Casimir bounds for a Heisenberg magnet on a graph of eleven sites and 14 bonds

Site i has spin sᵢ and spin vector Sᵢ (ħ = 1). Enclose the lowest eigenvalue E₀ of
  (a) H = 3S₁·S₂ + S₁·S₃ + 3S₂·S₄ + S₂·S₅ + 4S₃·S₅ + S₃·S₆ + S₄·S₇ + 4S₅·S₇ + S₅·S₈ + 4S₆·S₈ + S₆·S₉ + S₇·S₁₀ + 4S₈·S₁₀ + S₁₀·S₁₁, with all spins 1/2
  (b) H = S₁·S₂ + S₁·S₃ + S₂·S₄ + S₂·S₅ + S₃·S₅ + S₃·S₆ + S₄·S₇ + S₅·S₇ + S₅·S₈ + S₆·S₈ + S₆·S₉ + S₇·S₁₀ + S₈·S₁₀ + S₁₀·S₁₁, with spin 3/2 on sites 1, 4, 5, 6, 9, 10 and 11; 1/2 on sites 2, 3, 7 and 8
  (c) H = 3S₁·S₂ + 3S₁·S₃ + 2S₂·S₄ + 4S₂·S₅ + 3S₃·S₅ + 4S₃·S₆ + 4S₄·S₇ + 3S₅·S₇ + 4S₅·S₈ + 3S₆·S₈ + 4S₆·S₉ + 3S₇·S₁₀ + 2S₈·S₁₀ + 2S₁₀·S₁₁, with all spins 3/2

Bounds are rounded outwards (lower ones down, upper ones up). Percentages come from the rounded numbers as printed.

(a) Giving each term its own lowest eigenvalue, E₀ ≥ −45/2. Larger blocks can do better, and the addition of angular momenta solves some of them.

If the spins of two groups of sites add up to p ≥ q, the scalar product of their spin vectors is at least −q(p + 1). Allowing stars (a site with some of its neighbours), write H as the sum of the left sides in
  S₁·(S₂ + S₃) ≥ −(1/2)·2 = −1
  2S₂·(S₁ + S₄) ≥ −2·(1/2)·2 = −2
  S₄·(S₂ + S₇) ≥ −1
  3S₅·(S₃ + S₇) ≥ −3·(1/2)·2 = −3
  S₅·(S₂ + S₃ + S₇ + S₈) ≥ −(1/2)·3 = −3/2
  S₆·(S₃ + S₈ + S₉) ≥ −(1/2)·(5/2) = −5/4
  3S₈·(S₆ + S₁₀) ≥ −3
  S₁₀·(S₇ + S₈ + S₁₁) ≥ −5/4
The shared terms add up: 1 + 2 = 3 for S₁·S₂; 2 + 1 = 3 for S₂·S₄; 3 + 1 = 4 for S₃·S₅, S₅·S₇, S₈·S₁₀; 1 + 3 = 4 for S₆·S₈. So E₀ ≥ −14. Allowing bipartite blocks (two groups with every bond between them) gains nothing.

For an upper bound, take the state with
  S₁ + S₄ (spin 1) and S₂ coupled to spin 1/2 down, with scalar product −1 and ⟨S₁ᶻ⟩ = ⟨S₄ᶻ⟩ = −1/3, ⟨S₂ᶻ⟩ = 1/6
  S₃ + S₇ (spin 1) and S₅ coupled to spin 1/2 up, with scalar product −1 and ⟨S₃ᶻ⟩ = ⟨S₇ᶻ⟩ = 1/3, ⟨S₅ᶻ⟩ = −1/6
  S₈ and S₆ + S₁₀ (spin 1) coupled to spin 1/2 down, with scalar product −1 and ⟨S₆ᶻ⟩ = ⟨S₁₀ᶻ⟩ = −1/3, ⟨S₈ᶻ⟩ = 1/6
  S₁₁ᶻ = S₉ᶻ = 1/2
In a group of sites at its largest spin p, Sᵢ acts as sᵢ/p times the group's spin, and an inner bond gives sᵢsⱼ. The moments follow from a rule: if spins p and q are coupled to total spin S with Sᶻ = S, the first has the mean z component [S(S+1) + p(p+1) − q(q+1)]/(2S + 2). A bond between separate factors of the state gives ⟨Sᵢᶻ⟩⟨Sⱼᶻ⟩. This gives ⟨H⟩ = 3·(−1/2) + (−1/3)·(1/3) + 3·(−1/2) + (1/6)·(−1/6) + 4·(−1/2) + (1/3)·(−1/3) + (−1/3)·(1/3) + 4·(−1/2) + (−1/6)·(1/6) + 4·(−1/2) + (−1/3)·(1/2) + (1/3)·(−1/3) + 4·(−1/2) + (−1/3)·(1/2) = −71/6 ≤ −11.8333.

Hence −14 ≤ E₀ ≤ −11.8333, a gap of 18% of the trial energy's depth below the spectrum's mean (at 0). Numerically (uncertified) E₀ ≈ −12.8196, so the lower bound has 54% of the slack.

(b) Term by term, E₀ ≥ −45/2.

Allowing stars, write H as the sum of the left sides in
  S₆·S₉ ≥ −(3/2)·(5/2) = −15/4
  S₁₀·S₁₁ ≥ −15/4
  S₂·(S₁ + S₄ + S₅) ≥ −(1/2)·(11/2) = −11/4
  S₃·(S₁ + S₅ + S₆) ≥ −11/4
  S₇·(S₄ + S₅ + S₁₀) ≥ −11/4
  S₈·(S₅ + S₆ + S₁₀) ≥ −11/4
So E₀ ≥ −37/2 = −18.5. Allowing bipartite blocks gains nothing.

For an upper bound, take the state with
  S₁ + S₄ + S₅ (spin 9/2) and S₂ + S₃ + S₇ (spin 3/2) coupled to spin 3 down, with scalar product −33/4 and ⟨S₁ᶻ⟩ = ⟨S₄ᶻ⟩ = ⟨S₅ᶻ⟩ = −11/8, ⟨S₂ᶻ⟩ = ⟨S₃ᶻ⟩ = ⟨S₇ᶻ⟩ = 3/8
  S₁₀ and S₈ + S₁₁ (spin 2) coupled to spin 1/2 up, with scalar product −9/2 and ⟨S₈ᶻ⟩ = 1/4, ⟨S₁₀ᶻ⟩ = −1/2, ⟨S₁₁ᶻ⟩ = 3/4
  the singlet S₆·S₉ = −15/4
This gives ⟨H⟩ = −11/12 − 11/12 − 11/12 − 11/12 − 11/12 − 11/12 − 11/12 + (−11/8)·(1/4) − 15/4 + (3/8)·(−1/2) − 9/8 − 27/8 = −1459/96 ≤ −15.1979.

Hence −18.5 ≤ E₀ ≤ −15.1979, a gap of 22% of the trial energy's depth below the spectrum's mean (at 0).

(c) Term by term, E₀ ≥ −165.

Allowing stars, write H as the sum of the left sides in
  S₄·S₇ ≥ −15/4
  3S₁·(S₂ + S₃) ≥ −3·(3/2)·4 = −18
  2S₄·(S₂ + S₇) ≥ −2·(3/2)·4 = −12
  S₅·(S₂ + S₈) ≥ −(3/2)·4 = −6
  3S₅·(S₂ + S₃ + S₇ + S₈) ≥ −3·(3/2)·7 = −63/2
  S₆·(S₃ + S₉) ≥ −6
  3S₆·(S₃ + S₈ + S₉) ≥ −3·(3/2)·(11/2) = −99/4
  S₇·(S₄ + S₁₀) ≥ −6
  2S₁₀·(S₇ + S₈ + S₁₁) ≥ −2·(3/2)·(11/2) = −33/2
Here 1 + 2 + 1 = 4 for S₄·S₇; 1 + 3 = 4 for S₂·S₅, S₅·S₈, S₃·S₆, S₆·S₉; 1 + 2 = 3 for S₇·S₁₀. So E₀ ≥ −249/2 = −124.5. Allowing bipartite blocks gains nothing.

For an upper bound, take the state with
  S₂ + S₇ (spin 3) and S₁ + S₄ + S₅ + S₁₀ (spin 6) coupled to spin 3 down, with scalar product −21 and ⟨S₁ᶻ⟩ = ⟨S₄ᶻ⟩ = ⟨S₅ᶻ⟩ = ⟨S₁₀ᶻ⟩ = −21/16, ⟨S₂ᶻ⟩ = ⟨S₇ᶻ⟩ = 9/8
  S₁₁ᶻ = S₃ᶻ = S₈ᶻ = S₉ᶻ = 3/2, S₆ᶻ = −3/2
This gives ⟨H⟩ = 3·(−21/8) + 3·(−21/16)·(3/2) + 2·(−21/8) + 4·(−21/8) + 3·(3/2)·(−21/16) + 4·(3/2)·(−3/2) + 4·(−21/8) + 3·(−21/8) + 4·(−21/16)·(3/2) + 3·(−3/2)·(3/2) + 4·(−3/2)·(3/2) + 3·(−21/8) + 2·(3/2)·(−21/16) + 2·(−21/16)·(3/2) = −1635/16 = −102.1875.

Hence −124.5 ≤ E₀ ≤ −102.1875, a gap of 22% of the trial energy's depth below the spectrum's mean (at 0).